Lower bounds from smaller clusters, for charges (−1, −1, +2, +1) of masses (2, 1.5, 1, 1) in a plane

Four point charges move in a continuous plane, with H = Σ pᵢ²/2mᵢ + Σᵢ<ⱼ qᵢqⱼ/rᵢⱼ and ħ = 1. Particles 1 to 4 have charges −1, −1, +2, +1 and masses 2, 1.5, 1, 1. E is the bottom of the spectrum, at zero total momentum. Labels such as 13 name groups of particles. Bound E by splitting H.

Bounds are rounded outwards (lower ones down, upper ones up). Gaps, and percentages of them, come from the printed numbers.

If H is split into pieces, E is at least the sum of their ground energies. An attraction −g/r with kinetic energy νk²/2, where the momentum k is conjugate to the separation, has the ground energy −2g²/ν. An isolated pair has ν = 1/mᵢ + 1/mⱼ:
attracting pairs | g | ν | energy alone
13 | 2 | 1.5 | −16/3
14 | 1 | 1.5 | −4/3
23 | 2 | 5/3 | −4.8
24 | 1 | 5/3 | −1.2

Drop the repulsions (12, 34) and divide each particle's kinetic energy equally among its attractions. Rounded down, the pairs get ν₁₃ = ν₁₄ = 0.75; ν₂₃ = ν₂₄ = 5/6, so E ≥ −2[4/0.75 + 1/0.75 + 4/(5/6) + 1/(5/6)] ≥ −25.334. Better, particle 1 gives 0.92 to 13 and 0.08 to 14; 2 gives 0.98 to 23 and 0.02 to 24; 3 gives 0.6 to 13 and 0.4 to 23; 4 gives 0.49 to 14 and 0.51 to 24. Then ν₁₃ = 1.06; ν₁₄ = 0.53; ν₂₃ = 1.053; ν₂₄ = 0.5233, and E ≥ −2[4/1.06 + 1/0.53 + 4/1.053 + 1/0.5233] ≥ −22.740.

At zero total momentum p₁ can be eliminated, and any combination Σcₙpₙ with cⱼ − cᵢ = 1 (and c₁ = 0) is conjugate to the separation of i and j. A semidefinite program picks
k₁₃ = 0.576p₂ + p₃ + 0.376p₄, ν₁₃ = 1.273
k₁₄ = 0.306p₂ + 0.195p₃ + p₄, ν₁₄ = 0.884
k₂₃ = −0.633p₂ + 0.367p₃ − 0.186p₄, ν₂₃ = 1.368
k₂₄ = −0.349p₂ − 0.097p₃ + 0.651p₄, ν₂₄ = 0.913
To three decimals, Σνk² is 1.164p₂² + 1.499p₃² + 1.498p₄² + 0.998p₂·p₃ + p₂·p₄ + p₃·p₄, and twice the kinetic energy is 1.167p₂² + 1.5p₃² + 1.5p₄² + p₂·p₃ + p₂·p₄ + p₃·p₄. Unrounded, the latter minus the former is positive semidefinite. So E ≥ −2[4/1.273 + 1/0.884 + 4/1.368 + 1/0.913] ≥ −16.586.

A triple can also keep part of a repulsion. Each takes a positive part of the kinetic form, which fixes its three ν (rounded here, with their shares of the isolated values; the rest of each is spent in triples that lack that pair). Its energy is at least inf (hφ)/φ for its Hamiltonian h and any φ > 0 (Barta). Here log φ is a polynomial of 255 terms in compactified distances, and Bernstein expansions verify the infimum. With optimized shares:
134: potential −0.72/r₁₃ − 1/r₁₄ + 1.04/r₃₄, with ν₁₃ = 0.5266 (35%), ν₁₄ = 1.0183 (68%), ν₃₄ = 0.4668 (23%). Its pair 13 alone would have −1.969, and the triple is above −2.0777.
234: potential −0.64/r₂₃ − 1/r₂₄ + 0.96/r₃₄, with ν₂₃ = 0.5265 (32%), ν₂₄ = 1.1877 (71%), ν₃₄ = 0.4405 (22%). Its pair 24 alone would have −1.684, and the triple is above −1.7441.
123: potential −1.28/r₁₃ − 1.36/r₂₃ + 1/r₁₂, with ν₁₃ = 0.9599 (64%), ν₂₃ = 1.1133 (67%), ν₁₂ = 0.3942 (34%). Its pair 13 alone would have −3.414, and the triple is above −4.5970.
No attraction goes to 124. So E ≥ −2.0777 − 1.7441 − 4.5970 ≥ −8.419.

From above, 200 correlated Gaussians give E ≤ −7.837, in ball arithmetic. Relative to that energy:
pieces | E ≥ | gap | seconds
pairs, equal shares | −25.334 | 223% | –
pairs, tuned shares | −22.740 | 190% | –
pairs, mixed momenta | −16.586 | 112% | 0.03
triples | −8.419 | 7.4% | 290
Thus −8.419 ≤ E ≤ −7.837, from the row for triples. Triples close 93% of the gap that pairs leave.

The rest is uncertified. The triples' own trial energies add up to −8.310, so up to about 19% of their gap comes from bounding them, and the rest from the splitting. With the repulsions dropped, the best triples would give about −15.9. In the Gaussian state the repulsion is 2.54 (12) and 1.43 (34), or 45% of the pairs' gap of 8.749. Each triple's mean in that state exceeds its bound. The last column is the loss, relative to |E|, of the best splitting without that triple and its copies.
triple | mean | excess, over all copies | loss without it
134 | −1.8768 | 0.2009 | 16%
234 | −1.5310 | 0.2131 | 15%
123 | −4.4296 | 0.1674 | 40%

The relaxations' optimal ⟨1/r⟩, beside the Gaussian state's:
pairs | coupling | pairs' optimum | triples' optimum | Gaussians
12 | +1 | dropped | 2.2 | 2.54
13 | −2 | 6.28 | 4.6 | 4.82
14 | −1 | 4.52 | 1.9 | 0.857
23 | −2 | 5.85 | 4.0 | 4.13
24 | −1 | 4.38 | 1.9 | 0.884
34 | +2 | dropped | 1.1 | 0.714